Zero-point energy of ICl₂⁻ with the exact kinetic energy

In ICl₂⁻, let ρ₁ and ρ₂ be the vectors from the central I to the two Cl atoms, in units of 2.606 Å, and θ the angle between them. Put uᵢ = 1/|ρᵢ|, zᵢ = 1 − uᵢ and d = cos θ + 1. With the commonest isotopes and the centre of mass removed, in cm⁻¹,

H = −0.07098(∇₁² + ∇₂²) − (0.1399∇₁ + 0.1399∇₂)² + V₁ + V₂ + 0.07098(u₁² + u₂²)(161000d − 26000d²) + W,
Vᵢ = 156000zᵢ² − 255000zᵢ³ + 20000000zᵢ⁶,
W = 92000z₁z₂.

The potential was fitted to B3LYP/def2-TZVPPD gradients near equilibrium, except for the sixth powers, which were added to keep each Vᵢ above most of its quadratic term. The rounded numbers define H. Bound the lowest of its levels E₀ ≤ E₁ ≤ … with zero angular momentum and no exchange symmetry imposed. All claims are about this model, not about experiment.

Bounds, including any figure marked "at least", are rounded outwards (lower ones down, upper ones up), and the coefficients of inequalities in the safe direction. Gaps and percentages come from the printed bounds.

Three steps lead to a solvable operator below H. The term with the sum of gradients is the central I atom's kinetic energy, which is nonnegative and is dropped. By Sturm's theorem Vᵢ ≥ 127000zᵢ². And completing squares, 92000z₁z₂ ≥ −46000(z₁² + z₂²).

At zero angular momentum ψ depends only on the lengths ρᵢ and on c = cos θ, and on ρ₁ρ₂ψ each −∇ᵢ² acts as −∂²/∂ρᵢ² + uᵢ²L², with L² = −∂_c(1 − c²)∂_c. What is left therefore separates, since both bonds see the same angular operator L² + 161000d − 26000d². Its lowest levels λ are at least 566.78 and 1699.71, as found in Legendre polynomials with the potential among high degrees replaced by its minimum.

Each bond is then a Kratzer problem k(−∂²/∂ρ² + λu²) + Dz², with levels D(1 − g/n²) for g = D/k and n = v + ½ + √(g + λ + ¼), v = 0, 1, …. For I–Cl, k = 0.07098 and D = 127000 − 46000 = 81000, so g ≈ 1141170 and the lowest has n − √g ≈ 0.765367 and an energy of at least 115.94. Adding the two bonds' energies at the same λ, for quanta (v₁, v₂, angular), gives E₀ ≥ 231.88 from (0, 0, 0), E₁ ≥ 382.99 from (0, 1, 0), E₂ ≥ 382.99 from (1, 0, 0) and E₃ ≥ 392.16 from (0, 0, 1) (400 ms).

That bound on E₀ is 97.5 under the best upper bound below, or 30% of E₀. In the best trial state below (uncertified), the central atom's kinetic energy accounts for 37.2 of it, the lowered stretching curves for 22.5 and the cross terms for 27.7; the other 10.1 is gained by relaxing the state.

Now take ρ₁^1314.6 exp(−1313ρ₁) ρ₂^1314.6 exp(−1313ρ₂) (1 − cos θ)^456 times a polynomial in ρ₁, ρ₂ and cos θ. All integrals are rational multiples of its norm (3.0 s). The Ritz energy ε is an upper bound, and with E₁ ≥ 382.99 and the variance σ², Temple's lower bound is ε − σ²/(382.99 − ε), provided that the denominator is positive.

degree | functions | ε | σ² | Temple's bound | gap/E₀
0 | 1 | 337.5 | 3721 | 255.7 | 25%
2 | 10 | 329.8 | 276.0 | 324.5 | 1.6%
4 | 35 | 329.45 | 16.53 | 329.13 | 0.097%
6 | 84 | 329.430 | 0.8885 | 329.413 | 0.0052%
8 | 165 | 329.42911 | 0.04126 | 329.42833 | 0.00024%
10 | 286 | 329.429090 | 0.001637 | 329.429058 | 9.7×10⁻⁶%

So 329.429058 ≤ E₀ ≤ 329.429090 for ICl₂⁻. The harmonic frequencies of this H are 239.482, 220.124, 100.338 and 100.338, and half their sum, 330.141, is too high by at least 0.71. The best state has ⟨zᵢ⟩ = 0.00157 and ⟨d⟩ = 0.0022, uncertified.

Gaps and ratios use the printed bounds unless stated. Intermediate decimals and uncertified values are each rounded from full precision, but the half sum and the gain from relaxing use the printed ones. The final lower bound is the row of degree 10.